Bounding an observable with 2-RDM conditions: two O–O σ bonds and one lone pair of trioxidane with its O2–O3 bond stretched to 3.20 Å

Trioxidane (H₂O₃, SMILES OOO, with its heavy atoms numbered from the left), with its O2–O3 bond stretched from 1.39 to 3.20 Å. Bond lengths in Å: O1–O2 1.39. We keep 6 electrons in 5 localized RHF/6-31G orbitals, and freeze the other 20. Filled in the mean field: 1 = σ(O1–O2), 2 = p(O2), 3 = σ(O2–O3). Empty: 4 = σ*(O2–O3), 5 = σ*(O1–O2).

H = Σ h_pq E_pq + ½ Σ (pq|rs)(E_pq E_rs − δ_qr E_ps), where E_pq = a_p†a_q + b_p†b_q, and a and b annihilate up and down electrons. Our bounds are for this finite model, defined by these rounded integrals, with h_pq = h_qp, (pq|rs) = (qp|rs) = (rs|pq) and all others zero. Repulsion integrals under 2 were replaced by their mean field. All energies are in millihartree.
h11 = −3545, h22 = −3418, h33 = −2469, h44 = −2339, h55 = −2837, h12 = −9, h13 = −42, h14 = 9, h15 = 520, h25 = 2, h34 = −908, h35 = 6, h45 = −11
(11|11) = 745, (11|22) = 568, (11|33) = 370, (11|44) = 374, (11|55) = 706, (22|22) = 816, (22|33) = 462, (22|44) = 425, (22|55) = 607, (33|33) = 459, (33|44) = 451, (33|55) = 390, (44|44) = 459, (44|55) = 392, (55|55) = 717
(12|12) = 29, (13|13) = 15, (14|14) = 12, (15|15) = 227, (23|23) = 21, (24|24) = 17, (25|25) = 30, (34|34) = 264, (35|35) = 15, (45|45) = 17
(11|12) = 3, (11|13) = 7, (11|14) = −6, (11|15) = 18, (11|34) = 189, (11|35) = −5, (22|12) = 3, (22|13) = 9, (22|14) = −2, (22|15) = −188, (22|25) = −2, (22|34) = 262, (22|45) = 5, (33|13) = 5, (33|14) = 4, (33|15) = −101, (33|34) = 36, (33|45) = 2, (44|13) = 2, (44|14) = 3, (44|15) = −64, (44|34) = −3, (44|45) = 2, (55|12) = 3, (55|13) = 6, (55|14) = −6, (55|15) = −19, (55|34) = 208, (55|35) = −3
(12|23) = 2, (12|25) = −27, (13|14) = 11, (13|15) = −4, (13|34) = 7, (13|35) = −14, (13|45) = −14, (14|15) = −4, (14|34) = −4, (14|35) = −11, (14|45) = −8, (15|34) = −81, (15|45) = −5, (23|24) = 19, (34|45) = 2, (35|45) = 14

We want two-sided bounds on A = E42², twice the amplitude for moving a pair from p(O2) to σ*(O2–O3), in the lowest singlet. Which conditions matter for it? The variational 2-RDM (two-electron reduced density matrix) lower bound, or bootstrap, is a semidefinite program. Its unknowns are the one- and two-body moments (expectation values), and it minimizes ⟨H⟩ under conditions that the true state meets. The moments that it finds, the minimizer, need not be those of any state. They can be taken real, and averaged over spin rotations. We start with the sum rules ⟨N⟩ = 6, ⟨E_pq N⟩ = 6⟨E_pq⟩ and ⟨S²⟩ = 0, and with ⟨O†O⟩ ≥ 0 for every O that removes two electrons (the P condition), adds two (Q) or moves one (G). To bound A, we minimize ⟨A⟩ or ⟨−A⟩ instead, with the ceiling ⟨H⟩ ≤ −11614.28, which is just above the energy of CI with a fixed number of electrons in each group of orbitals (2 in {1,5}, 2 in {2}, 2 in {3,4}). We build several such CI states with the help of the exact eigenvector, and pick one with a small error. At each step we try further conditions, going on to larger ones, up to a limit, if none gains much. We shortlist them by their results, and from that list keep the cheapest that narrows the range at least half as much as the best. Tables also give the gain in the energy bound.

For orbital 1, say, α1 = a1†a1, β1 = b1†b1, α1′ = 1 − α1, n1 = E11, m1 = 2 − n1, S1 is its spin, and z1, s1 and d1 project on zero, single and double occupation. A configuration lists the number of electrons in each orbital. We compare with a trial state, here the lowest singlet eigenvector, at −11615.174. Its main configurations, with their weights rounded down, are 22200 60.8%, 22020 36.3%, 02202 1.1%, 02022 0.70%, 22110 0.35%, 12111 0.31%. Numbers are computed in floating point unless they are called proved. Proved bounds are rounded outwards. Unproved energies and gains can be off by 1 in their last digit, as we round them so that they add up. Working uses the printed numbers, an expectation value given without working uses the unrounded moments, and a 0 may be a small number rounded.

The trial state has ⟨A⟩ = −0.0048. Adding λA to H, made Hermitian, would change its energy by λ⟨A⟩ − ½χλ² to second order, with χ = 1.82 per hartree. So actual states with a small extra energy g can shift ⟨A⟩ by about √(2χg). P, Q and G bound the energy by −11619.296, which is g = 5.016 below the ceiling, and that suggests a range of ±0.1351. Diagonalizing H + λA for all λ shows that actual singlet states within that g shift it by −0.1355 and +0.1347 at most.

Step 1. The range is −0.1715 to 0.1611, a width of 0.3326. We always look at the end that is further from the trial state's value. Here that is the lower end, the minimizer of ⟨A⟩. We show a few of the moments, rounded, in units of 10⁻⁴. We mostly pick ones that differ a lot from the trial state's, or that A or a test below depends on.
moment | meaning | trial state | minimizer
m2 | holes in p(O2) | 11 | 338
z2 | p(O2) empty | 6 | 162
m1n5 | holes in σ(O1–O2) times electrons in σ*(O1–O2) | 791 | 956
m2n4 | holes in p(O2) times electrons in σ*(O2–O3) | 7 | 575
n4n5 | electrons in σ*(O2–O3) times electrons in σ*(O1–O2) | 352 | 591
E42² | a pair from p(O2) to σ*(O2–O3) | −48 | −1715
E41E53 | electrons from σ(O1–O2) to σ*(O2–O3) and from σ(O2–O3) to σ*(O1–O2) | 646 | 1290
Against the trial state, the minimizer changes the terms of H that move no electrons by +9.89. Among the others, it saves most on moving two electrons from σ(O1–O2) and σ(O2–O3) to σ*(O2–O3) and σ*(O1–O2) (−5.63), then an electron from σ(O1–O2) to σ*(O1–O2) (−4.12), then an electron from σ(O2–O3) to σ*(O2–O3) (−3.84).

To find the numbered tests, we scan thousands of simple inequalities at the minimizer, and pick a few that it breaks, favouring short ones with a large estimated gain. For contrast, we sometimes add one that it meets.

Erdahl's T2 condition is ⟨O†O + OO†⟩ ≥ 0 for any sum O of products of a creator followed by two annihilators. The three-body terms cancel.
(1) This tests the amplitude for moving an electron from σ(O2–O3) to σ*(O2–O3) with the T2 operators u = b3†a1a5 and v = b4†a1a5, writing (u,v) for ⟨u†v + vu†⟩.
(u,u) = ⟨α1β3′α5 + α1′β3α5′⟩ = ⟨α1′ − α1′β3′ − α1′α5 + β3′α5⟩ = 243 − 123 − 242 + 104 = −18, which is already impossible
(v,v) = ⟨α1β4′α5 + α1′β4α5′⟩ = ⟨α5 + α1′β4 − α1′α5 − β4α5⟩ = 287 + 109 − 242 − 158 = −4, which is already impossible
(u,v) = ⟨b4†b3α1′ − b4†b3α5⟩ = −25 − (−35) = 10
For O = u − v, (O,O) = −18 + (−4) − 2(10) = −42, which is impossible. The trial state gives 7.9.

(2) W = S2·S4 − 2 S1·S2 vanishes unless p(O2) has an unpaired electron. If only orbital 4 has one too, W ≥ −¾, and if only 1 has, W ≥ −½. If both have, W is −¼ in the quartet and ¼ ± ½√7 in the doublets. So, rounding down, W ≥ −(9/8) s2.
⟨(9/8) s2 + S2·S4 − 2 S1·S2⟩ = (9/8)(13) + (−15) − 2(23) ≈ −46, which is impossible. The trial state gives 0.

(3) X = n5 − m1, the electrons in σ(O1–O2) and σ*(O1–O2) less 2, takes integer values, so X² ≥ X.
⟨X⟩ = ⟨n5 − m1⟩ = 573 − 487 = 86
⟨X²⟩ = ⟨m1 + n5 + 2 z1 + 2 d5 − 2 m1n5⟩ = 487 + 573 + 2(199) + 2(250) − 2(956) = 46
⟨½X(X − 1)⟩ = ½(46) − ½(86) = −20, which is impossible. The trial state gives 8.3.

T1 is like T2, but for products of three annihilators. T2′ extends T2 by letting each of its two squares add its own single annihilators, on any of the same orbitals, to O. Braces limit O to some orbitals. Three sets in braces give the orbitals for each of O's three factors. We can ask that a few orbitals have a positive reduced density matrix, with only the electron numbers and spins that the other orbitals can complete. Its higher moments are new unknowns, shared with any other condition on those orbitals. A triangle inequality says that the probabilities of an occupation pattern on three spin orbitals and of its opposite have a nonnegative sum. The Brillouin conditions are ⟨[H, E_pq]⟩ = 0, which holds in any eigenstate.
A condition's cost is its number of Lagrange multipliers: one for an equation or inequality, and r(r + 1)/2 for each spin block with r rows, which makes 1000 for P, Q and G.
To search for good orbitals for a type of condition, we estimate the gains of many choices for the end that we look at, solve with up to three of the most promising, and list the best for that end. Other candidates may just take the orbitals of a numbered test. In all we solve with 16 conditions, and list 10.
condition | cost | energy gain | least ⟨A⟩ | greatest ⟨A⟩ | width
(1) alone | 1 | 0.010 | −0.1590 | 0.1501 | 0.3091
(3) alone | 1 | 0.001 | −0.1684 | 0.1584 | 0.3268
(3) for every choice of orbitals | 10 | 0.001 | −0.1684 | 0.1584 | 0.3268
Brillouin conditions | 10 | 0.000 | −0.1715 | 0.1611 | 0.3326
(1) for every choice of orbitals | 30 | 0.010 | −0.1590 | 0.1501 | 0.3091
T1 on {2,3,4} | 37 | 0.000 | −0.1515 | 0.1423 | 0.2938
(2) for every choice of orbitals | 60 | 0.000 | −0.1694 | 0.1590 | 0.3284
density matrix of {2,3,4} | 91 | 0.071 | −0.1495 | 0.1405 | 0.2900
T2′ on {3,4}†{1}{1,4,5} | 181 | 1.741 | −0.1439 | 0.1335 | 0.2774
all triangle inequalities | 240 | 0.071 | −0.1669 | 0.1560 | 0.3229
The Brillouin conditions close 0% of the energy gap, and 0% of the range. We keep T1 on {2,3,4}.

Step 2. We look at the upper end, the minimizer of ⟨−A⟩.
moment | meaning | trial state | minimizer
m2 | holes in p(O2) | 11 | 226
m1n5 | holes in σ(O1–O2) times electrons in σ*(O1–O2) | 791 | 924
m2n4 | holes in p(O2) times electrons in σ*(O2–O3) | 7 | 415
E42² | a pair from p(O2) to σ*(O2–O3) | −48 | 1423
E41E53 | electrons from σ(O1–O2) to σ*(O2–O3) and from σ(O2–O3) to σ*(O1–O2) | 646 | 1199

(4) X = β2′ + α3′ + β3′ − β4 takes integer values, so X(X − 1) ≥ 0.
⟨½X(X − 1)⟩ = ⟨β4 + β2′α3′ + β2′β3′ − β2′β4 + α3′β3′ − α3′β4 − β3′β4⟩ = −7, which is impossible. The trial state gives 2.1.

(5) This tests the amplitude for moving two electrons from σ(O1–O2) and σ(O2–O3) to σ*(O2–O3) and σ*(O1–O2) with the T1 operators u = a1b4a5, v = a1b1a3 and w = a3a5b5.
(u,u) = ⟨α1β4α5 + α1′β4′α5′⟩ = ⟨α1′ − α1′β4 − α1′α5 + β4α5⟩ = 238 − 113 − 235 + 125 = 15
(v,v) = ⟨α1β1α3 + α1′β1′α3′⟩ = ⟨1 − α1′ − β1′ − α3′ + α1′β1′ + α1′α3′ + β1′α3′⟩ = 10000 − 238 − 238 − 3669 + 209 + 89 + 109 = 6262
(w,w) = ⟨α3α5β5 + α3′α5′β5′⟩ = ⟨α3′ − α3′α5 − α3′β5 + α5β5⟩ = 3669 − 96 − 99 + 238 = 3712
(u,v) = ⟨a5†b4†b1a3⟩ = 471
(u,w) = ⟨−a3†b5†b4a1⟩ = −385
(v,w) = ⟨a5†b5†b1a1⟩ = −1388
For O = 15u − v + w, (O,O) = 225(15) + 6262 + 3712 − 30(471) + 30(−385) − 2(−1388) = −9555, which is impossible. The trial state gives 2962.

We solve with 11 conditions, and list 7.
condition | cost | energy gain | least ⟨A⟩ | greatest ⟨A⟩ | width
(5) alone | 1 | 0.607 | −0.1405 | 0.1311 | 0.2716
Brillouin conditions | 10 | 0.000 | −0.1504 | 0.1414 | 0.2918
T1 on {1,2,5} | 37 | 0.638 | −0.1466 | 0.1378 | 0.2844
(5) for every choice of orbitals | 60 | 1.186 | −0.1374 | 0.1277 | 0.2651
T2′ on {1,2} | 81 | 0.000 | −0.1511 | 0.1420 | 0.2931
density matrix of {2,3,4} | 91 | 0.071 | −0.1495 | 0.1405 | 0.2900
T1 on {1,3,4,5} | 220 | 2.044 | −0.1267 | 0.1165 | 0.2432
We keep (5) for every choice of orbitals.

Step 3. We look at the lower end, the minimizer of ⟨A⟩.
moment | meaning | trial state | minimizer
m2 | holes in p(O2) | 11 | 272
z2 | p(O2) empty | 6 | 110
m2n4 | holes in p(O2) times electrons in σ*(O2–O3) | 7 | 467
E42² | a pair from p(O2) to σ*(O2–O3) | −48 | −1374
E41E53 | electrons from σ(O1–O2) to σ*(O2–O3) and from σ(O2–O3) to σ*(O1–O2) | 646 | 925

(6) The spin of p(O2) can't pair fully with σ(O2–O3) and σ*(O2–O3) at once. They have spin j ≤ 1, and its product with a spin ½ is at least −(j + 1)/2. So S2·(S3 + S4) ≥ −s2.
⟨s2 + S2·S3 + S2·S4⟩ = 51 + (−34) + (−47) = −30, which is impossible. The trial state gives 0.

(7) This tests the amplitude for moving an electron from σ(O2–O3) to σ*(O2–O3) with the T2 operators u = b2†a2a3 and v = b2†a2a4.
(u,u) = ⟨α2β2′α3 + α2′β2α3′⟩ = ⟨β2′ − α2′β2′ + α2′α3′ − β2′α3′⟩ = 136 − 110 + 3 − 25 = 4
(v,v) = ⟨α2β2′α4 + α2′β2α4′⟩ = ⟨α2′ − α2′β2′ − α2′α4 + β2′α4⟩ = 136 − 110 − 133 + 101 = −6, which is already impossible
(u,v) = ⟨−a4†a3α2′ + a4†a3β2′⟩ = −3 + 30 = 27
For O = u − v, (O,O) = 4 + (−6) − 2(27) = −56, which is impossible. The trial state gives 0.

Doublet or quartet limits O to that spin.
We solve with 15 conditions, and list 9.
condition | cost | energy gain | least ⟨A⟩ | greatest ⟨A⟩ | width
(6) alone | 1 | 0.034 | −0.1350 | 0.1255 | 0.2605
Brillouin conditions | 10 | 0.014 | −0.1342 | 0.1244 | 0.2586
(6) for every choice of orbitals | 30 | 0.034 | −0.1350 | 0.1255 | 0.2605
(7) for every choice of orbitals | 30 | 0.126 | −0.1332 | 0.1234 | 0.2566
quartet T1 | 55 | 0.000 | −0.1374 | 0.1277 | 0.2651
T2′ on {1,2} | 81 | 0.014 | −0.1367 | 0.1268 | 0.2635
T1 on {1,2,4,5} | 220 | 0.867 | −0.1252 | 0.1143 | 0.2395
all triangle inequalities | 240 | 0.075 | −0.1366 | 0.1269 | 0.2635
quartet T2 on {1,3,4,5} | 300 | 2.151 | −0.0956 | 0.0843 | 0.1799
We keep quartet T2 on {1,3,4,5}.

Step 4. We look at the lower end, the minimizer of ⟨A⟩.
moment | meaning | trial state | minimizer
m2 | holes in p(O2) | 11 | 154
m1n5 | holes in σ(O1–O2) times electrons in σ*(O1–O2) | 791 | 816
m2n4 | holes in p(O2) times electrons in σ*(O2–O3) | 7 | 251
E51 | an electron from σ(O1–O2) to σ*(O1–O2) | −473 | −465
E42² | a pair from p(O2) to σ*(O2–O3) | −48 | −956

(8) Let F be the part of H on σ(O2–O3) and σ*(O1–O2), with the mean field of electrons outside (2 in orbital 1, 2 in orbital 2), which makes h33 = −841, h55 = −468 and h35 = 0.
Diagonalizing it for each number of electrons and spin that can occur there, and rounding down to eighths, shows that F is at least: (0, 0) 0, (1, ½) −841, (2, 0) −1223.25, (2, 1) −934, (3, ½) −926.125, (4, 0) 88.
With X = n3 + n5 − 1 and T = S3 + S5, it follows that F ≥ L = −929 − 612 X + 317 X² − 56 T². This is a subsystem constraint.
As plain numbers, the minimizer has ⟨F⟩ = −754.03, ⟨X⟩ = 0.3133, ⟨X²⟩ = 1.1424 and ⟨T²⟩ = 0.0109, so ⟨F − L⟩ = −754.03 + 929 + 612(0.3133) − 317(1.1424) + 56(0.0109) ≈ 5.18, so it holds. The trial state gives 10.34.

(9) This tests the amplitude for moving a pair from p(O2) to σ*(O1–O2) with the T1 operators u = a1a5b5, v = a1b1a5 and w = a1a2b2.
(u,u) = ⟨α1α5β5 + α1′α5′β5′⟩ = ⟨α1′ − α1′α5 − α1′β5 + α5β5⟩ = 216 − 209 − 199 + 199 = 7
(v,v) = ⟨α1β1α5 + α1′β1′α5′⟩ = ⟨α5 + α1′β1′ − α1′α5 − β1′α5⟩ = 233 + 185 − 209 − 199 = 10
(w,w) = ⟨α1α2β2 + α1′α2′β2′⟩ = ⟨1 − α1′ − α2′ − β2′ + α1′α2′ + α1′β2′ + α2′β2′⟩ = 10000 − 216 − 77 − 77 + 41 + 41 + 50 = 9762
(u,v) = ⟨b5†b1α1′ − b5†b1α5⟩ = 37 − 32 = 5
(u,w) = ⟨a5†b5†b2a2⟩ = −355
(v,w) = ⟨−a5†b1†b2a2⟩ = 9
For O = 20u − 6v + w, (O,O) = 400(7) + 36(10) + 9762 − 240(5) + 40(−355) − 12(9) = −2586, which is impossible. The trial state gives 3359.

We solve with 11 conditions, and list 7.
condition | cost | energy gain | least ⟨A⟩ | greatest ⟨A⟩ | width
Brillouin conditions | 10 | 0.004 | −0.0947 | 0.0836 | 0.1783
T1 on {1}{2,5}{1,2,5} | 22 | 0.122 | −0.0917 | 0.0803 | 0.1720
density matrix of {1,2,5} | 91 | 0.277 | −0.0879 | 0.0766 | 0.1645
T1 on {2}{2,3,4}{1,3,4,5} | 151 | 0.023 | −0.0937 | 0.0825 | 0.1762
T1 on {1,2,3,5} | 220 | 0.239 | −0.0880 | 0.0765 | 0.1645
all triangle inequalities | 240 | 0.000 | −0.0956 | 0.0843 | 0.1799
density matrix of {1,3,4,5} | 475 | 0.748 | −0.0668 | 0.0562 | 0.1230
We keep the density matrix of {1,3,4,5}.

For comparison, we add whole conditions to P, Q and G in place of ours.
condition | cost | energy gap | width | width with the Brillouin conditions too
all of T1 | 875 | 1.030 | 0.1928 | 0.1928
all of T2′ | 10455 | 0.013 | 0.1169 | 0.1169

For the conditions that we kept, the Lagrange multipliers write A and −A as constants plus terms with nonnegative expectation values (sum-of-squares certificates, too long to print). Rounding them and the trial state, checking in exact arithmetic and rounding the result outwards proves −0.0668 ≤ ⟨A⟩ ≤ 0.0563.